A particle in a polyomino of 18 squares

· · A B C ·
D E F G H I
J K L M N ·
O P Q R · ·

A to R are unit squares. Bound the lowest eigenvalue λ of the continuum −∇² in the lettered region, with ψ = 0 on its walls. Where is the coarse lower bound's slack?

Bounds are rounded outwards (lower ones down, upper ones up). Gaps come from the printed bounds.

Enlarging the region lowers λ, so the enclosing 6×4 box gives λ ≥ π²(1/36 + 1/16) ≥ 0.8910. Rounding it into a disc of the same area 18 also lowers it (Faber–Krahn), so λ ≥ 2.4048²π/18 ≥ 1.009. Along a wall-to-wall chord of length ℓ, the kinetic energy is at least π²/ℓ² per unit probability. Summed over the axis-parallel chords through a point, 1/ℓ² is 1/36 + 1/16 = 13/144 in F and G; 1/25 + 1/16 = 41/400 in L and M; 1/16 + 1/16 = 1/8 in Q and R; 1/36 + 1/9 = 5/36 in D, E and H; 1/25 + 1/9 = 34/225 in J, K and N; 1/16 + 1/9 = 25/144 in A, B, O and P; and no less in C and I. So λ ≥ 13π²/144 ≥ 0.8910.

The inscribed 4×3 rectangle DEFGJKLMOPQR gives λ ≤ 25π²/144 ≤ 1.714. A better trial state mixes the normalized ground states of two rectangles, each extended by zero: u₁ on DEFGJKLMOPQR (4×3, level 1.714) and u₂ on ABCFGHLMN (3×3, level 2.194). Where they overlap, (∫uᵢuⱼ, ∫∇uᵢ·∇uⱼ) is (0.268, −0.0453) for u₁u₂. These are rounded to the safe side, and ψ = 5u₁ + 3u₂ has ∫ψ² ≥ 42.04 and ∫|∇ψ|² ≤ 61.237, so λ ≤ 1.457.

Hersch's method gives each shared edge its own number p, and adds p∫ψ² over that edge to the energy on one side and −p∫ψ² on the other, which changes nothing in total. Each square then separates into intervals with these Robin coefficients at their ends (∞ at walls), and λ is at least the lowest square's level. The table gives each interval's two coefficients and its ground state, with rounded constants and coordinates measured within the square, and adds up the exact levels, each rounded down.

square | x ends: ground state | y ends: ground state | level ≥
A | (∞, −0.09): sin(1.51x) | (−1.32, ∞): sinh(1.01(1−y)) | 2.284 − 1.024 = 1.260
B | (0.09, 0.6): cos(0.775x − 0.12) | (−0.77, ∞): sin(0.812(1−y)) | 0.600 + 0.659 = 1.259
C | (−0.6, ∞): sin(1.05(1−x)) | (−0.95, ∞): sin(0.385(1−y)) | 1.108 + 0.148 = 1.256
D | (∞, −0.96): sin(0.345x) | (−0.59, ∞): sin(1.06(1−y)) | 0.119 + 1.133 = 1.252
E | (0.96, −0.73): sinh(0.662x + 0.85) | (−0.36, ∞): sin(1.30(1−y)) | −0.439 + 1.692 = 1.253
F | (0.73, 0): cos(0.763(1−x)) | (−0.16, 1.32): sin(0.822(1−y) + 0.56) | 0.582 + 0.675 = 1.257
G | (0, 0.7): cos(0.751x) | (0.07, 0.77): cos(0.831y − 0.084) | 0.563 + 0.690 = 1.253
H | (−0.7, 2.95): sin(0.325(1−x) + 0.11) | (0.39, 0.95): cos(1.07y − 0.35) | 0.105 + 1.151 = 1.256
I | (−2.95, ∞): sinh(2.93(1−x)) | (∞, ∞): sin(πy) | −8.605 + 9.869 = 1.264
J | (∞, −0.95): sin(0.385x) | (0.66, 0.59): cos(1.06y − 0.56) | 0.148 + 1.129 = 1.277
K | (0.95, −0.29): sin(0.560x + 0.53) | (0.68, 0.36): cos(0.968y − 0.61) | 0.313 + 0.937 = 1.250
L | (0.29, 0.21): cos(0.692x − 0.40) | (0.74, 0.16): cos(0.879y − 0.70) | 0.478 + 0.773 = 1.251
M | (−0.21, 1.12): sin(0.717(1−x) + 0.57) | (1.18, −0.07): cos(0.860y − 0.94) | 0.513 + 0.739 = 1.252
N | (−1.12, ∞): sinh(0.607(1−x)) | (∞, −0.39): sin(1.27y) | −0.369 + 1.622 = 1.253
O | (∞, −0.89): sin(0.568x) | (∞, −0.66): sin(0.976y) | 0.322 + 0.953 = 1.275
P | (0.89, −0.24): cos(0.598x − 0.98) | (∞, −0.68): sin(0.949y) | 0.357 + 0.900 = 1.257
Q | (0.24, 0.3): cos(0.718x − 0.32) | (∞, −0.74): sin(0.861y) | 0.515 + 0.740 = 1.255
R | (−0.3, ∞): sin(1.35(1−x)) | (∞, −1.18): sinh(0.748y) | 1.829 − 0.560 = 1.269

Hence λ ≥ 1.250, set by K. Subdividing tightens this. Each row below uses the optimal p on its grid for the lower bound, and Rayleigh–Ritz with piecewise biquadratic functions for the upper one. Graded parts grow as 1:3:5:… from both ends.

parts per side | numbers p | functions | lower | upper | gap/upper | time
1 | 26 | 53 | 1.255 | 1.337 | 6.1% | 8 ms
2 equal | 124 | 249 | 1.287 | 1.329 | 3.2% | 30 ms
4 equal | 536 | 1073 | 1.306 | 1.326 | 1.5% | 50 ms
8 equal | 2224 | 4449 | 1.3162 | 1.3246 | 0.63% | 0.2 s
8 graded | 2224 | 4449 | 1.3193 | 1.3239 | 0.35% | 0.2 s
16 graded | 9056 | 18113 | 1.3224 | 1.3238 | 0.11% | 1.1 s

The certificate's 1.250 closes 77% of the gap between Faber–Krahn's 1.009 and the upper bound 1.3238.

With undivided squares, the best p makes all 18 levels equal, and their Lagrange multipliers act as probabilities. On the best trial state the 18 inequalities have a total slack of 1.3238 − 1.255 ≈ 0.069. The shares, uncertified, are:

square | multiplier | trial probability | slack
L | 18.9% | 19.9% | 1.9%
G | 14.3% | 14.0% | 2.2%
F | 14.2% | 13.9% | 37.6%
M | 12.3% | 12.1% | 27.1%
K | 11.1% | 11.7% | 0.6%
Q | 4.6% | 4.8% | 0.4%
E | 4.6% | 4.7% | 6.0%
H | 4.2% | 3.5% | 8.4%
P | 3.1% | 3.3% | <0.1%
B | 3.3% | 3.0% | 0.4%
J | 1.8% | 2.0% | 0.1%
R | 1.8% | 1.8% | 3.7%
N | 1.8% | 1.6% | 5.1%
A | 1.8% | 1.6% | 5.2%
C | 0.9% | 0.8% | 0.5%
D | 0.6% | 0.7% | <0.1%
O | 0.6% | 0.6% | <0.1%
I | 0.1% | <0.1% | 0.8%